Temple's bound with a proved gap for a 16-site piece of the square lattice in the Hubbard model

The sites, with one orbital each, lie on a square grid:

 1   2
 3   4   5   6   7   8
 9  10  11      12  13
14  15  16

The 21 nearest-neighbour bonds are 1–2, 3–4–5–6–7–8, 9–10–11, 12–13, 14–15–16, 1–3, 2–4, 3–9, 4–10, 5–11, 7–12, 8–13, 9–14, 10–15 and 11–16. The Hamiltonian is H = −Σ tᵢⱼhᵢⱼ + U Σ nᵢ↑nᵢ↓, where hᵢⱼ = Σσ (c†ᵢσ cⱼσ + h.c.) hops along a bond. The hopping tᵢⱼ is 0.3 on the diagonals 1–4, 2–3, 2–5, 3–10, 4–9, 4–11, 5–10, 6–11, 6–12, 7–13, 8–12, 9–15, 10–14, 10–16 and 11–15, and 1 on the other bonds, with U = 8.

With four electrons and total spin 0, this finite lattice model has 5,440 multiplets, with energies E₀ ≤ E₁ ≤ …. We bound E₀ from both sides, using only products of the Hamiltonian with vectors.

Bounds are rounded outwards: lower ones (including Temple's ρ) down, and upper ones (the mean energies) up. Differences and percentages come from the printed numbers.

Temple's inequality says that a state with mean energy m and variance σ² gives E₀ ≥ m − σ²/(ρ − m), provided that m < ρ ≤ E₁. It follows from ⟨(H − E₀)(H − ρ)⟩ ≥ 0. A Ritz value for E₁ is an upper bound, so it can't serve as ρ. But the repulsion is positive, so no level Eⱼ falls as U grows, and at U = 0 all are known. The one-electron levels are −3.6494, −2.5245, −2.1023, −1.6485, −0.7459, −0.3635, 0.0035, 0.3000, 0.4345, 0.8250, 0.9147, 1.1309, 1.5468, 1.7015, 1.8704 and 2.3068. Listing their occupations from the lowest up, the free singlets begin:

level | occupations | energy
E₀ | 22 | −12.3478
E₁ | 211 | −11.9256
E₂ | 202 | −11.5034
E₃ | 2101 | −11.4718
E₄ | 2011 | −11.0496
E₅ | 121 | −10.8007

The free E₁ gives ρ = −11.926, but at U = 8 the best trial state has m = −11.169618, which is above it. So start from E₄ ≥ −11.050 and raise U in steps, with the start and the steps planned from the numerical low spectrum up to the final U. Eⱼ ≥ x means that at most j levels lie below x, so finding i of them in a window under x leaves at most j − i below the window, there and at all larger U. Residuals verify each value to 10⁻⁴ (0.1 s in all, without the planning).

U | known | eigenvalues found below that | conclusion
1.3 | E₄ ≥ −11.050 | −11.0620 | E₃ ≥ −11.063
2 | E₃ ≥ −11.063 | −11.0677 | E₂ ≥ −11.068
8 | E₂ ≥ −11.068 | −11.1373 | E₁ ≥ −11.138

So ρ = −11.138 is valid at U = 8, whereas such a chain from E₂ or E₃ is estimated to end near −11.52 or −11.49. The trial states are Lanczos vectors grown from the free ground singlet, which has Σ⟨nᵢ↑nᵢ↓⟩ = 0.0010 + 0.0019 + 0.0091 + 0.0277 + 0.0095 + 0.0133 + 0.0793 + 0.0341 + 0.0120 + 0.0418 + 0.0114 + 0.0463 + 0.0301 + 0.0021 + 0.0075 + 0.0018 = 0.3289, and so m ≈ −12.3478 + 8×0.3289. The tridiagonal matrix begins with −9.72, 2.59, 11.02, 1.25, 2.18 on its diagonal and 4.15, 4.82, 9.15, 5.54 beside it. Lehmann's bound is Temple's for the vector of the same Krylov space that makes it highest. Widths are shares of the 1.45 that m gains in all.

Lanczos steps | m ≥ E₀ | σ² | ρ − m | Temple | width | Lehmann | width
0 | −9.716 | 17.2 | −1.422 | no bound | – | no bound | –
1 | −10.983 | 1.99 | −0.155 | no bound | – | no bound | –
2 | −11.080 | 0.387 | −0.058 | no bound | – | no bound | –
3 | −11.126 | 0.168 | −0.012 | no bound | – | no bound | –
4 | −11.14357 | 0.0608 | 0.00557 | −22.1 | 756% | −20.2 | 625%
6 | −11.1577 | 0.0270 | 0.0197 | −12.53 | 95% | −11.87 | 49%
8 | −11.165 | 0.0201 | 0.027 | −11.91 | 51% | −11.43 | 18%
10 | −11.1681 | 0.00466 | 0.0301 | −11.33 | 11% | −11.241 | 5.0%
12 | −11.168 | 0.00124 | 0.030 | −11.210 | 2.9% | −11.189 | 1.4%
15 | −11.16915 | 0.000192 | 0.03115 | −11.1754 | 0.43% | −11.1722 | 0.21%
20 | −11.16922 | 0.0001243 | 0.03122 | −11.1733 | 0.28% | −11.16969 | 0.032%
25 | −11.16949 | 0.000560 | 0.03149 | −11.188 | 1.3% | −11.16964 | 0.010%
30 | −11.169618 | 0.000014 | 0.031618 | −11.17007 | 0.031% | −11.169630 | 0.00083%

Taking E₀ ≈ −11.169618, after 10 steps the upper bound is off by 0.0015 and Temple's by 0.16. The inequality allows the admixed states to sit at ρ, 0.0316 above E₀, while their typical excitation energy σ²/(m − E₀) is 0.00466/0.0015 ≈ 3.1. Temple's last bound is −11.17007, and Lehmann's best gives −11.169630 ≤ E₀ ≤ −11.169618. This singlet is nondegenerate, with the next at least 0.031618 higher.